A ring of 16 squares around 1/6 of a flux quantum

· A B C D ·
· E F ○ G H
I J ○ ○ K ·
L M N O P ·

A flux f = 1/6 threads the hole ○, and the lettered unit squares are field-free, with Neumann walls. Bound the lowest eigenvalue λ₁ of the continuum magnetic Laplacian.

Bounds, including those on the difference between two levels, are rounded outwards (lower ones down, upper ones up). Gaps and that difference come from the printed bounds.

For an upper bound, let ψ have constant modulus, and let its phase change only across the strips from the hole to the outside: C, K, N and O of length 1; BF, EF, GH and IJ of length 2. They cross at right angles in F, and add like resistors, to Σ1/length = 6, so λ₁ ≤ (π/3)²/(16×6) ≤ 0.0115.

From below, split ψ into its means on the squares and a remainder, which costs at least π². That gives 1/λ₁ ≤ 1/a + 1/π², where a is the lowest level of the squares' graph Laplacian, with the phase π/3 on MN. Less 0.00634, that matrix has these Gaussian pivots:

square | neighbours | diagonal | pivot
A | B E | 1.99366 | 1.994
B | A C F | 2.99366 | 2.492
C | B D | 1.99366 | 1.592
D | C G | 1.99366 | 1.366
E | A F J | 2.99366 | 2.354
F | B E | 1.99366 | 0.754
G | D H K | 2.99366 | 2.185
H | G | 0.99366 | 0.536
I | J L | 1.99366 | 1.994
J | E I M | 2.99366 | 1.641
K | G P | 1.99366 | 1.126
L | I M | 1.99366 | 1.336
M | J L N | 2.99366 | 1.088
N | M O | 1.99366 | 1.075
O | N P | 1.99366 | 1.063
P | K O | 1.99366 | 0.00015

All 16 are positive, so a > 0.00634 and λ₁ ≥ 0.00633. On Crouzeix–Raviart triangles of diameter h:

h | edges | Liu's bound | linear Ritz | gap/Ritz | time
1 | 110 | 0.00696 | 0.00876 | 21% | 10 ms
1/2 | 412 | 0.00741 | 0.00813 | 8.9% | 20 ms
1/4 | 1592 | 0.00760 | 0.00790 | 3.8% | 40 ms
1/8 | 6256 | 0.00769 | 0.00781 | 1.5% | 0.2 s

Given Liu's bound on a higher level, Lehmann–Goerisch with quartic elements encloses two.

f | graph bound | given | λ₁ | λ₂ | strips' bound
1/10 | 0.00228 | λ₃ ≥ 0.342 | 0.002796 to 0.002797 | 0.2096 to 0.2097 | π²/2400 ≤ 0.00412
1/6 | 0.00633 | λ₃ ≥ 0.371 | 0.007746 to 0.007747 | 0.1859 to 0.1860 | π²/864 ≤ 0.0115
1/5 | 0.00911 | λ₃ ≥ 0.387 | 0.01113 to 0.01114 | 0.1735 to 0.1736 | π²/600 ≤ 0.0165
3/10 | 0.0202 | λ₃ ≥ 0.436 | 0.02476 to 0.02478 | 0.1368 to 0.1369 | 3π²/800 ≤ 0.0371
2/5 | 0.0350 | λ₃ ≥ 0.483 | 0.04283 to 0.04284 | 0.1043 to 0.1044 | π²/150 ≤ 0.0658
9/20 | 0.0429 | λ₃ ≥ 0.5 | 0.05213 to 0.05214 | 0.09137 to 0.09138 | 27π²/3200 ≤ 0.0833
1/2 | 0.0473 | λ₃ ≥ 0.507 | 0.05710 to 0.05711 | 0.08516 to 0.08518 | π²/96 ≤ 0.103

At f = 1/2 they avoid crossing by 0.0280 to 0.0281, and the lower quartic state has these probabilities, in percent and uncertified:

   · 10.6  9.3  6.3  3.7    ·
   · 10.6 10.1    ○  1.7  1.7
10.5  9.9    ○    ○  0.2    ·
10.1  8.4  4.9  1.7  0.3    ·